Carrying a lower bound's operators from one molecule to another: one C–C σ bond and two C–O π bonds of biacetyl with its O3–C2–C4–O6 dihedral at 30°

Biacetyl (C₄H₆O₂, SMILES CC(=O)C(C)=O, with its heavy atoms numbered from the left), turned about its C2–C4 bond so that the dihedral O3–C2–C4–O6 is 30° (from 151°). Bond lengths in Å: C2–O3, C4–O6 1.21; C2–C4 1.54. We keep 6 electrons in 6 localized RHF/6-31G orbitals, and freeze the other 40. Filled in the mean field: 1 = σ(C2–C4), 2 = π(C2–O3), 3 = π(C4–O6). Empty: 4 = π*(C2–O3), 5 = π*(C4–O6), 6 = σ*(C2–C4).

Let a_p and b_p remove an up and a down electron from orbital p, and E_pq = a_p†a_q + b_p†b_q. Then H = Σ h_pq E_pq + ½ Σ (pq|rs) (E_pq E_rs − δ_qr E_ps) is defined by these rounded integrals, with h_pq = h_qp and (pq|rs) = (qp|rs) = (rs|pq). Any others are set to zero. That can drop small repulsion integrals, apart from their mean field, which we add to h. With that and the rounding, this H is only a model of the active space. Energies are in millihartree.
h11 = −2935, h22 = −2227, h33 = −2227, h44 = −1972, h55 = −1972, h66 = −1979, h12 = −4, h13 = 4, h14 = −6, h15 = 6, h23 = −46, h24 = −130, h25 = −14, h34 = −14, h35 = −130, h45 = −34, h46 = −1, h56 = −1
(11|11) = 705, (11|22) = 358, (11|33) = 358, (11|44) = 436, (11|55) = 436, (11|66) = 635, (22|22) = 564, (22|33) = 211, (22|44) = 528, (22|55) = 228, (22|66) = 367, (33|33) = 564, (33|44) = 228, (33|55) = 528, (33|66) = 367, (44|44) = 564, (44|55) = 254, (44|66) = 441, (55|55) = 564, (55|66) = 441, (66|66) = 621
(12|12) = 14, (13|13) = 14, (14|14) = 27, (15|15) = 27, (16|16) = 154, (23|23) = 2, (24|24) = 165, (25|25) = 5, (26|26) = 10, (34|34) = 5, (35|35) = 165, (36|36) = 10, (45|45) = 4, (46|46) = 24, (56|56) = 24
(11|23) = 18, (11|24) = 96, (11|25) = 8, (11|34) = 8, (11|35) = 96, (11|45) = −14, (22|13) = −3, (22|15) = −3, (22|16) = 72, (22|23) = −5, (22|24) = −89, (22|25) = −29, (22|34) = 23, (22|35) = 23, (22|45) = 2, (33|12) = 3, (33|14) = 3, (33|16) = −72, (33|23) = −5, (33|24) = 23, (33|25) = 23, (33|34) = −29, (33|35) = −89, (33|45) = 2, (44|16) = 102, (44|23) = 3, (44|24) = 2, (44|25) = −25, (44|34) = 25, (44|35) = 33, (44|45) = −8, (55|16) = −102, (55|23) = 3, (55|24) = 33, (55|25) = 25, (55|34) = −25, (55|35) = 2, (55|45) = −8, (66|23) = 14, (66|24) = 84, (66|25) = 4, (66|34) = 4, (66|35) = 84, (66|45) = −17
(12|13) = 8, (12|14) = 19, (12|15) = 8, (12|26) = 9, (12|35) = −2, (12|36) = −2, (12|46) = 16, (12|56) = −6, (13|14) = 8, (13|15) = 19, (13|24) = 2, (13|26) = 2, (13|36) = −9, (13|46) = 6, (13|56) = −16, (14|15) = 7, (14|26) = 14, (14|35) = −2, (14|46) = 24, (14|56) = −5, (15|24) = 2, (15|36) = −14, (15|46) = 5, (15|56) = −24, (16|24) = 34, (16|25) = −14, (16|34) = 14, (16|35) = −34, (23|24) = 13, (23|35) = 13, (23|45) = −2, (24|25) = 9, (24|35) = 11, (24|45) = −15, (25|34) = −3, (26|46) = 13, (34|35) = 9, (35|45) = −15, (36|56) = 13, (46|56) = −5

E₀ is the lowest energy of this finite-basis H for 6 electrons with total spin 0. ⟨H⟩ is linear in the moments γ_pq = ⟨E_pq⟩ and Γ(pq|rs) = ⟨E_pq E_rs⟩ − δ_qr γ_ps, the spin-free one- and two-electron reduced density matrices (RDMs). As H is real, we can take the state to be real, with γ_pq = γ_qp and Γ(pq|rs) = Γ(rs|pq) = Γ(qp|sr). Minimizing ⟨H⟩ over all values of the moments that meet a chosen set of necessary conditions is a semidefinite program, and gives a lower bound (the variational 2-RDM method, or bootstrap).

Our operators are the excitations E_pq, the triplet excitations M_pq = √6 b_p†a_q, the singlet pairs S_pq = b_q a_p + b_p a_q, the triplet pairs T_pq = √6 a_q a_p, the hole pairs S† and T†, and c_p = √2 a_p and c†. The square roots only clear fractions. Averaging a state over all directions of its spin leaves γ and Γ unchanged, so we always do so, for trial states too. Then γ and Γ determine the averages of our operators' products. Normal ordering gives
⟨E_pq†E_rs⟩ = δ_pr γ_qs + Γ(qp|rs)
⟨M_pq†M_rs⟩ = 3δ_pr γ_qs − Γ(qp|rs) − 2Γ(qs|rp)
⟨S_pq†S_rs⟩ = Γ(pr|qs) + Γ(ps|qr)

The N-representability conditions that we impose are:
- Sum rules, two for the number of electrons and one for the total spin: Σ γ_pp = 6, Σ_r Γ(pq|rr) = 5γ_pq and Σ_r Γ(pr|rq) = −γ_pq.
- Box bounds: 0 ≤ γ_pp ≤ 2, 0 ≤ Γ(pp|qq) ≤ 4, and any other γ is within ±1 and Γ within ±2.
- ⟨A†A⟩ ≥ 0 for each single operator A above.
- The square O†O has ⟨O†O⟩ ≥ 0 for every real combination O of the operators in a chosen basis, so that their moment matrix ⟨A†B⟩ is positive semidefinite. It has a block for each type of operator, and the constant 1 counts as type E. Complete blocks give the P (S, T), Q (S†, T†) and G (E, M) conditions.

This H is small enough to diagonalize, so we do that first. To make a trial state, we take the main kets of the exact lowest state, and optimize and round their amplitudes. This trial state, which we don't normalize, gives an upper bound. In its kets, pq creates the singlet pair a_p†b_q† + a_q†b_p†, and pp creates a_p†b_p†.
ψ = 200|11 22 33⟩ − 39|11 22 55⟩ − 39|11 33 44⟩ − 16|22 33 66⟩ + 7|11 44 55⟩ + 5|11 22 35⟩ − 5|11 22 45⟩ + 5|11 24 33⟩ − 5|11 33 45⟩ + 3|12 33 46⟩ − 3|13 22 56⟩ − 3|22 33 44⟩ − 3|22 33 55⟩ + 3|22 55 66⟩ + 3|33 44 66⟩ + 2|11 25 34⟩ − |11 23 44⟩ − |11 23 55⟩ + |11 25 44⟩ + |11 34 55⟩ − |12 46 55⟩ + |13 44 56⟩ − |16 22 34⟩ + |16 22 35⟩ − |16 22 55⟩ − |16 24 33⟩ + |16 25 33⟩ + |16 33 44⟩
Its energy is U ≈ −9379.699, and its correlation energy, counted from its first ket, is 83. The orbitals hold 1.98, 1.92, 1.92, 0.08, 0.08 and 0.02 electrons. By the gap we mean U minus the lower bound, and by a gain or loss a rise or fall of the lower bound. We also solve with complete blocks beforehand, and use that bound and E₀ to judge our progress and decide when to stop.

We start from 21 operators, and add 52 by a quick search that, after each solve, takes the candidate with the highest estimated gain per operator. That gives this basis:
Complete blocks: S†
Block E: all but E11, E12, E21, E23, E25, E31, E32, E34, E36, E41, E43, E45, E51, E52, E62, E63 and E66
Block M: M25, M32, M34, M52, M54, M55, M66
Block S: S15, S36, S56
Block T: all but T23, T24, T25, T34, T35 and T45
Block T†: all but T36† and T56†
The bound is then −9438.4.

At each step we look for single operators or small groups that would rule out the current minimizer, and shortlist them, mainly by cheap estimates that use ψ. We try each candidate by solving again, and keep the one that raises the bound most per operator. Those that we show or work through are picked afterwards: the winner, and a sample that favours large gains and violations. Choices are made before rounding, and ties or very near ties are broken arbitrarily. Gains, losses and computed bounds follow from the rounded gaps, so a very small gain or loss shows as zero. Moments, matrix entries, weights and other diagnostics are each rounded from unrounded values, so they can disagree in the last digits, or show as zero when small. Numbers are computed in floating point unless they are called proved. Proved bounds are rounded outwards, and the windows between them come from the printed numbers, as do percentages. By the minimizer we mean the optimal moments, taken near their analytic centre if they aren't unique.

In tables, O combines the new operators, and perhaps some already in the basis, so that its square has a negative average at the minimizer.

Steps 1 to 11, showing only what we keep:
step | gap | add | O | ⟨O†O⟩ | in ψ | gain
1 | 58.7 | E34 | E34 − 0.7 E56 + 0.2 E61 | −0.28 | 0.084 | 10.7
2 | 48.0 | E25 | E25 − 0.5 E44 − 0.2 E61 | −0.20 | 0.11 | 11.6
3 | 36.4 | E45 | E45 + E54 | −1.6 | 0.16 | 4.3
4 | 32.1 | E36 | E36 − 0.9 E64 | −0.30 | 0.065 | 3.5
5 | 28.57 | E52 | E16 − 0.1 E52 + 0.1 E61 | −0.033 | 0.019 | 3.39
6 | 25.18 | E43 | E16 + 0.2 E43 + 0.1 E61 | −0.036 | 0.070 | 3.73
7 | 21.45 | E51 | E36 − 0.5 E15 + 0.3 E65 − 0.1 E51 | −0.022 | 0.021 | 1.07
8 | 20.38 | E62 | E13 + 0.5 E14 + 0.2 E62 | −0.016 | 0.089 | 1.02
9 | 19.36 | E12 | E12 − 0.9 E56 + 0.6 E46 | −0.071 | 0.034 | 0.97
10 | 18.39 | E41 | E26 + 0.3 E14 + 0.1 E41 | −0.0092 | 0.014 | 0.73
11 | 17.66 | M16, M35, M53, M61 | M16 − M35 + 0.3 M53 − 0.2 M61 | −0.27 | 0.12 | 2.89

The dual solution is a certificate: it writes ⟨H⟩ as the bound plus nonnegative terms, such as weighted squares. A term's slack is its value in ψ, so the slacks add up to the gap and show where the bound, or ψ, falls short. In a tight certificate, an operator's square can therefore have a large weight only if the operator nearly annihilates ψ. A certificate's split into squares isn't unique, so squares that we quote in different places can come from different splits. If a square averages to −v at the minimizer, forcing it up to zero should raise the bound by about kv²/2, where k is its stiffness. A new operator often gains more than that, since it allows other squares too. One extra solve gives the stiffness of every square: 1/k = gᵀ(∇²Φ)⁻¹g, where g is the gradient of that average with respect to the independent moments, and Φ = −μ Σ log det is the interior-point solver's barrier, summed over the blocks and scalar inequalities, at the central path's point with μ = gap/200.

Step 12. The gap is 14.77. We try 29 candidates, and show 8.
Slack in each block or other part of the certificate, leaving out any that rounds to zero: single operators 0.5, E 7.9, M 0.5, S† 4.3, T 0.7, T† 0.9.
(a) The minimizer has Γ(14|26) = −0.15 (−0.02 in ψ; coefficient 28 in ⟨H⟩, counting every term with this moment) and Γ(16|16) = −0.20 (−0.16 in ψ; coefficient 154 in ⟨H⟩). For A = M16, B = M61 and C = M42,
⟨A†A⟩ = 3γ66 − 2Γ(11|66) − Γ(16|61) = 0.064
⟨A†B⟩ = −3Γ(16|16) = 0.59, ⟨B†B⟩ = 3γ11 − 2Γ(11|66) − Γ(16|61) = 5.92
⟨A†C⟩ = −2Γ(14|26) − Γ(16|24) = 0.36, ⟨B†C⟩ = −2Γ(12|46) − Γ(16|42) = 0.01, ⟨C†C⟩ = 3γ22 − 2Γ(22|44) − Γ(24|42) = 5.71
So O = A − 0.1B − 0.06C has ⟨O†O⟩ = −0.017, against 0.016 in ψ.
Adding M42 would give the enlarged matrix the lowest eigenvalue −0.028, whose eigenvector's square has stiffness 2300, which suggests a gain of 0.90. It gains 1.25.
(b) The minimizer has Γ(14|26) = −0.15 (−0.02 in ψ; coefficient 28 in ⟨H⟩). For A = M24, B = M16, C = M42 and D = M61,
⟨A†A⟩ = 3γ44 − 2Γ(22|44) − Γ(24|42) = 0.22
⟨A†B⟩ = −2Γ(12|46) − Γ(16|42) = 0.009, ⟨B†B⟩ = 3γ66 − 2Γ(11|66) − Γ(16|61) = 0.06
⟨A†C⟩ = −3Γ(24|24) = 1.19, ⟨B†C⟩ = −2Γ(14|26) − Γ(16|24) = 0.36, ⟨C†C⟩ = 3γ22 − 2Γ(22|44) − Γ(24|42) = 5.71
⟨A†D⟩ = −2Γ(14|26) − Γ(16|24) = 0.36, ⟨B†D⟩ = −3Γ(16|16) = 0.59, ⟨C†D⟩ = −2Γ(12|46) − Γ(16|42) = 0.01, ⟨D†D⟩ = 3γ11 − 2Γ(11|66) − Γ(16|61) = 5.92
So O = A + 0.9B − 0.3C − 0.1D has ⟨O†O⟩ = −0.23, against 0.059 in ψ.
Adding M24 and M42 would give eigenvalue −0.17 and stiffness 83, so we expect 1.2. They gain 2.88, and separately they gain 0.21 and 1.25.
Gains from other candidates: E31 → 0.67; M12 → 0.01; M45 → 0.11; S22 and S44 → 0.48; S26 → 0.19; T36† → 0.03.
We keep M24 and M42. To see why M24 and M42 go together, note that M24|11 33 44⟩ = −M42|11 22 33⟩. These kets have amplitudes −39 and 200 in ψ, so they cancel in M24 − 0.2 M42. Its square averages to 0.0070 in ψ, against 0.22 for M24 alone. The new certificate has M42 in the square of M24 + 0.47 M16 − 0.21 M42 + 0.13 M66 + …, with weight 31, and its cross terms with M42 supply 40 of the coefficient 165 of Γ(24|24) in ⟨H⟩.

With 16 operators added, the gap is 11.89. We stop here, and accept this gap against the 6.35 that complete blocks would leave. We try removing each operator in turn, and drop 23 that add little. We keep these, with a gap of 12.75:
Complete blocks: S†
Block E: all but E11, E21, E23, E31, E32, E63 and E66
Block M: M16, M24, M25, M35, M42, M52, M53, M55, M61
Block T†: T13†, T24†, T25†, T26†, T34†, T35†

The sum-of-squares certificate for the conditions that we chose, rounded to rational numbers and verified in exact arithmetic, proves E₀ ≥ −9392.46. These are some of its main squares:
weight | operator | slack
396 | E16 + 0.24 E44 − 0.21 E55 + 0.16 E22 + … | 1.2
206 | E35 − 0.45 E33 − 0.37 E55 + 1.26 + … | 0.5
193 | E24 − 0.4 E22 − 0.32 E44 + 1.14 + … | 0.5
113 | E55 + 0.94 E33 − 0.2 E34 − 2.07 + … | 0.5
The sum E22 + E44 counts the electrons in π(C2–O3) and π*(C2–O3) together, and that number fluctuates much less than its parts: its variance is 0.0035 in ψ, against 0.15 for E44 alone.
The sum E33 + E55 counts the electrons in π(C4–O6) and π*(C4–O6) together, and that number fluctuates much less than its parts: its variance is 0.0035 in ψ, against 0.15 for E33 alone.
The sum E22 + E44 counts the electrons in π(C2–O3) and π*(C2–O3) together, and that number fluctuates much less than its parts: its variance is 0.0035 in ψ, against 0.15 for E22 alone.

With the trial state, we have proved −9392.46 ≤ E₀ ≤ −9379.69, a window of 12.77, or 15% of ψ's correlation energy. Our earlier diagonalization gave E₀ ≈ −9380.52, so the lower bound is off by 11.94 and the upper by 0.83.

The next molecule: Fluoroacetylene (C₂HF, SMILES C#CF, with its heavy atoms numbered from the left), with its C2–F bond stretched from 1.28 to 1.80 Å. It lies along z. Bond lengths in Å: C1–C2 1.19. We keep 6 electrons in 6 localized RHF/cc-pVDZ orbitals, and freeze the other 16. Filled in the mean field: 1 = πx(C1–C2), 2 = σ(C2–F), 3 = πy(C1–C2). Empty: 4 = σ*(C2–F), 5 = πy*(C1–C2), 6 = πx*(C1–C2). We choose molecules whose active orbitals, when localized, have the same pattern of σ and π bonds, if any. We number each one's orbitals to match the last as well as we can, by their integrals and mean-field density, and carry each operator over by those numbers. H now has these integrals:
h11 = −2445, h22 = −2620, h33 = −2445, h44 = −2343, h55 = −2117, h66 = −2117, h16 = 184, h24 = −243, h35 = 184
(11|11) = 493, (11|22) = 305, (11|33) = 453, (11|44) = 364, (11|55) = 456, (11|66) = 491, (22|22) = 680, (22|33) = 305, (22|44) = 622, (22|55) = 328, (22|66) = 328, (33|33) = 493, (33|44) = 364, (33|55) = 491, (33|66) = 456, (44|44) = 637, (44|55) = 391, (44|66) = 391, (55|55) = 518, (55|66) = 477, (66|66) = 518
(12|12) = 9, (13|13) = 20, (14|14) = 15, (15|15) = 14, (16|16) = 137, (23|23) = 9, (24|24) = 215, (25|25) = 16, (26|26) = 16, (34|34) = 15, (35|35) = 137, (36|36) = 14, (45|45) = 28, (46|46) = 28, (56|56) = 20
(11|16) = −6, (11|24) = 92, (11|35) = −5, (22|16) = −90, (22|24) = −103, (22|35) = −90, (33|16) = −5, (33|24) = 92, (33|35) = −6, (44|16) = −114, (44|24) = −15, (44|35) = −114, (55|24) = 100, (66|24) = 100
(12|14) = 11, (12|26) = −10, (12|46) = −14, (13|56) = 18, (14|26) = −14, (14|46) = −19, (15|36) = 14, (16|24) = −39, (16|35) = 110, (23|25) = −10, (23|34) = 11, (23|45) = −14, (24|35) = −39, (25|34) = −14, (25|45) = 20, (26|46) = 20, (34|45) = −19

As before, we first diagonalize H, solve with complete blocks, and make a trial state:
ψ = 100|11 22 33⟩ − 22|11 33 44⟩ − 13|11 22 55⟩ − 13|22 33 66⟩ − 6|16 22 35⟩ + 4|22 55 66⟩ − 3|11 23 45⟩ + 3|11 24 33⟩ + 3|11 44 55⟩ − 3|12 33 46⟩ + 3|13 22 56⟩ + 3|33 44 66⟩ − 2|11 22 66⟩ − 2|22 33 55⟩ + |12 46 55⟩ − |13 44 56⟩ + |16 35 44⟩ + |23 45 66⟩
Its energy is U ≈ −9298.250, and its correlation energy, counted from its first ket, is 120. The orbitals hold 1.94, 1.90, 1.94, 0.10, 0.06 and 0.06 electrons.

With the same 66 operators, the bound is −9320.77 and the gap is 22.52. This is what removing some of them would lose, for the last H and for this one:
operator | loss before | loss now
E12 | 2.98 | 2.88
E26 | 3.17 | 3.80
E34 | 19.4 | 4.49
S13† | 22.3 | 5.80
S45† | 1.15 | 0.49
T26† | 7.82 | 0.00

Step 1. The gap is 22.52. We try 22 candidates, and show 11.
(a) The minimizer has Γ(23|54) = 0.102 (0.05 in ψ; coefficient −28 in ⟨H⟩), Γ(23|32) = −1.88 (−1.84 in ψ; coefficient 9 in ⟨H⟩), γ33 = 1.92, γ55 = 0.08 and Γ(45|54) = −0.03. For O = E23 − 0.9 E45,
⟨O†O⟩ = [γ33 + Γ(23|32)] + 0.81[γ55 + Γ(45|54)] − 1.8Γ(23|54) = 0.040 + 0.041 − 0.184 = −0.103, against 0.068 in ψ.
Adding E23 would give eigenvalue −0.074 and stiffness 990, so we expect 2.7. It gains 2.24.
(b) The minimizer has Γ(66|66) = 0.014 (0.036 in ψ), Γ(16|16) = −0.287 (−0.255 in ψ; coefficient 137 in ⟨H⟩) and Γ(11|11) = 1.81. For O = S66 + 0.2 S11,
⟨O†O⟩ = 2Γ(66|66) + 0.08Γ(11|11) + 0.8Γ(16|16) = 0.028 + 0.145 − 0.230 = −0.057, against 0.021 in ψ.
Adding S11 and S66 would give eigenvalue −0.061 and stiffness 270, so we expect 0.50. They gain 0.35.
(c) The minimizer has Γ(24|66) = −0.111 (0.00 in ψ; coefficient 200 in ⟨H⟩), γ22 = 1.89, γ44 = 0.16, γ66 = 0.08, Γ(24|24) = −0.41 and Γ(24|42) = −0.04. For O = E24 + 0.8 E66 + 0.3 E42,
⟨O†O⟩ = [γ44 + Γ(24|42)] + 0.64[γ66 + Γ(66|66)] + 0.09[γ22 + Γ(24|42)] + 2.08Γ(24|66) + 0.6Γ(24|24) = 0.120 + 0.060 + 0.167 − 0.231 − 0.246 = −0.130, against 0.083 in ψ.
Adding E66 would give eigenvalue −0.12 and stiffness 100, so we expect 0.72. It gains 1.92.
Gains from other candidates: E11 → 1.92; E21 → 0.37; E32 → 2.18; E63 → 0.66; M22 → 0.79; M26 and M46 → 0.35; T16 and T35 → 1.16; T23† → 0.02.
We keep E23, which moves an electron from πy(C1–C2) to σ(C2–F).

Step 2. The gap is 20.28. We try 19 candidates, and show 9.
Slack by part: single operators 2.0, E 10.3, M 1.0, S† 6.4, T† 0.6.
The off-diagonal moments that lower the minimizer's energy most, relative to ψ, are Γ(24|66) = −0.08 (0.00 in ψ; coefficient 200 in ⟨H⟩), γ24 = 0.059 (0.042 in ψ; coefficient −486 in ⟨H⟩) and Γ(24|42) = −0.036 (−0.002 in ψ; coefficient 215 in ⟨H⟩).
add | lowest eigenvector of the enlarged matrix | eigenvalue −v | eigenvector's square in ψ | k | kv²/2 | gain
E11 | 0.8 E24 − 0.4 E11 + 0.3 E22 + 0.3 + … | −0.031 | 0.023 | 260 | 0.12 | 1.70
E31 | 0.6 E56 + 0.6 E31 + 0.4 E65 + 0.3 E13 + … | −0.027 | 0.0027 | 1900 | 0.69 | 1.60
E66 | 0.7 E66 + 0.6 E24 − 0.3 E55 + 0.2 E42 + … | −0.089 | 0.051 | 100 | 0.40 | 1.70
M14, M46 | 0.8 M46 + 0.6 M14 | −0.14 | 0.12 | 34 | 0.33 | 0.23
M22 | 0.7 M22 + 0.6 M16 + 0.2 M24 − 0.09 M35 + … | −0.071 | 0.019 | 260 | 0.66 | 1.04
M33 | 0.7 M33 − 0.6 M24 + 0.3 M55 − 0.2 M16 + … | −0.048 | 0.026 | 160 | 0.18 | 0.35
M44 | 0.8 M16 − 0.4 M35 − 0.2 M24 − 0.2 M44 + … | −0.0061 | 0.014 | 890 | 0.02 | 0.06
S11, S66 | S66 + 0.2 S11 | −0.060 | 0.0052 | 270 | 0.49 | 0.34
T16, T35 | 0.7 T16 + 0.7 T35 | −0.054 | 0.0064 | 980 | 1.4 | 1.16
We keep E11, which counts the electrons in πx(C1–C2).

With 2 operators added, the gap is 18.58. We stop here, and accept this gap against the 9.24 that complete blocks would leave. We try removing each operator in turn, and drop 16 that add little. We keep these, with a gap of 19.02:
Block E: all but E21, E31, E32, E63 and E66
Block M: M16, M24, M35, M42, M53, M61
Block S†: all but S12†, S14†, S15†, S23†, S25†, S26†, S34†, S45† and S46†
Block T†: T24†, T35†

The sum-of-squares certificate for the conditions that we chose, rounded to rational numbers and verified in exact arithmetic, proves E₀ ≥ −9317.27. These are some of its main squares:
weight | operator | slack
212 | E16 + 0.54 E35 − 0.47 E44 + 1 + … | 1.9
152 | E24 − 0.82 E22 − 0.76 E44 + 1.82 + … | 0.3
133 | E35 − 0.36 E44 − 0.31 E22 + 0.45 + … | 0.8
55 | M24 − 0.23 M42 + 0.05 M61 − 0.05 M35 + … | 0.5
Since E16 puts an electron into the nearly full πx(C1–C2), it nearly annihilates ψ, and its square averages to only 0.079 there.

With the trial state, we have proved −9317.27 ≤ E₀ ≤ −9298.25, a window of 19.02, or 16% of ψ's correlation energy. Our earlier diagonalization gave E₀ ≈ −9299.55, so the lower bound is off by 17.72 and the upper by 1.30.

Here is a summary, with the gap that each H has if we give it the final basis, or complete blocks:
molecule | gap at first | added | dropped | kept | gap then | with the final basis | with complete blocks
1 | 58.7 | 16 | 23 | 66 | 12.75 | 67.2 | 6.35
2 | 22.52 | 2 | 16 | 52 | 19.02 | 19.02 | 9.24